Quantum free energy of a tilted Mexican hat at T = 1/3

With ħ and Boltzmann's constant 1, H = (p_x² + p_y²)/2 + V on the whole plane, and V = −2x² + (1/2)x − 2y² + (x² + y²)². Bound F = −T ln Z, where Z = tr e^(−H/T).

Bounds are rounded outwards (lower ones down, upper ones up), and the gaps between them come from the printed numbers, unless stated otherwise.

Expanded, V = x⁴ + 2x²y² + y⁴ − 2x² − 2y² + (1/2)x.

Take a Gaussian state centred at (−5/16, 0) with covariances [5/16, 0; 0, 3/8] in position and [9/11, 0; 0, 8/11] in momentum. By Wick, ⟨x⁴⟩ ≈ 0.48561, ⟨x²y²⟩ ≈ 0.15381, ⟨y⁴⟩ ≈ 0.42188, ⟨x²⟩ ≈ 0.410156 and ⟨y²⟩ ≈ 0.3750, so ⟨H⟩ ≈ 0.77273 + 0.48561 + 0.30762 + 0.42188 − 0.82031 − 0.75000 − 0.15625 ≈ 0.2613. The covariances' product has eigenvalues (n + ½)² = 45/176, 3/11, and those Bose occupations give the entropy S = Σ[(n + 1)ln(n + 1) − n ln n] ≈ 0.1420. Any state has ⟨H⟩ − TS ≥ F (Gibbs–Bogoliubov), so F ≤ 0.2140.

Oscillator states |n,m⟩ of frequencies 11/7 and 10/7 about (−2/7, 0) have ⟨H⟩ ≈ 0.6074n² + 0.8909nm + 0.7350m² + 0.8776n + 0.6090m + 0.2211, whose lowest values are 0.221, 1.565, 1.706, 3.941, 4.379, 4.406. By Peierls's inequality their Boltzmann factors sum to at most Z, so all those with n, m ≤ 17 together give F ≤ 0.2115.

From below, V = (1/2)x² + (1/2)y² + (1/2)x − 25/16 + P with P = (x² + y² − 5/4)² ≥ 0. Dropping P lowers every level, and leaves a harmonic well with floor −27/16 at (−1/2, 0) and ω² = 1, 1. The floor plus Σ T ln(2 sinh(ω/2T)), about −1.68750 + 0.48298 + 0.48298, gives F ≥ −0.7216.

Golden–Thompson, tr e^(A+B) ≤ tr e^A e^B, puts F above its classical value: Z ≤ (T/2π) ∫e^(−V/T). The first factor is 0.05305, and interval arithmetic puts the integral at most 106.94, so F ≥ −0.5786.

Jensen's inequality for paths about their centroid (Feynman–Hibbs) smears V with variance 1/(12T) = 1/4 into x⁴ + 2x²y² + y⁴ + (1/2)x − 1/2. The same formula then bounds Z from below, with an integral of at least 8.622, so F ≤ 0.2608.

Another split, picked for its gap in a larger basis, is V = 3x² + 3y² + (1/2)x − 25/4 + P with P = (x² + y² − 5/2)². Now keep P, and let Π project on the harmonic well's states of few quanta. The levels of ΠHΠ bound F from above. Replacing P by the smaller PΠ(ΠPΠ)⁻¹ΠP (Bazley–Fox) bounds it from below, and changes only finitely many harmonic levels, so the rest sum exactly. Gaps are relative to the estimated mean energy above V's minimum, Δ ≈ 1.65.
quanta | states | F ≥ | F ≤ | gap/Δ | time
1 | 3 | −0.386 | 0.623 | 61% | <0.01 s
2 | 6 | 0.037 | 0.098 | 3.7% | <0.01 s
4 | 15 | 0.053 | 0.071 | 1.1% | <0.01 s
6 | 28 | 0.0578 | 0.0590 | 0.073% | <0.01 s
8 | 45 | 0.05794 | 0.05840 | 0.028% | 0.01 s
12 | 91 | 0.0580195 | 0.0580277 | 0.00050% | 0.03 s
16 | 153 | 0.0580204 | 0.0580208 | 2.4×10⁻⁵% | 0.07 s
With 15 states the first levels lie in [0.07, 0.09], [1.23, 1.27], [1.30, 1.34], [2.83, 2.93], [2.84, 2.93], [3.54, 3.66]. With the first split, 45 states would leave an unrounded gap of 2.3% of Δ.

These are the bounds on F over a range of temperatures, with each simple method's parameters chosen anew.
T | harmonic: F ≥ | classical: F ≥ | 153 states | Gaussian: F ≤ | Peierls: F ≤ | Hibbs: F ≤
2/3 | −0.977 | −0.582 | [−0.133, −0.132] | 0.081 | 0.057 | −0.060
1/3 | −0.722 | −0.579 | [0.058, 0.059] | 0.214 | 0.212 | 0.261
1/6 | −0.689 | −0.804 | [0.075, 0.076] | 0.222 | 0.222 | 0.813
1/12 | −0.688 | −1.041 | [0.075, 0.076] | 0.222 | 0.221 | 4.612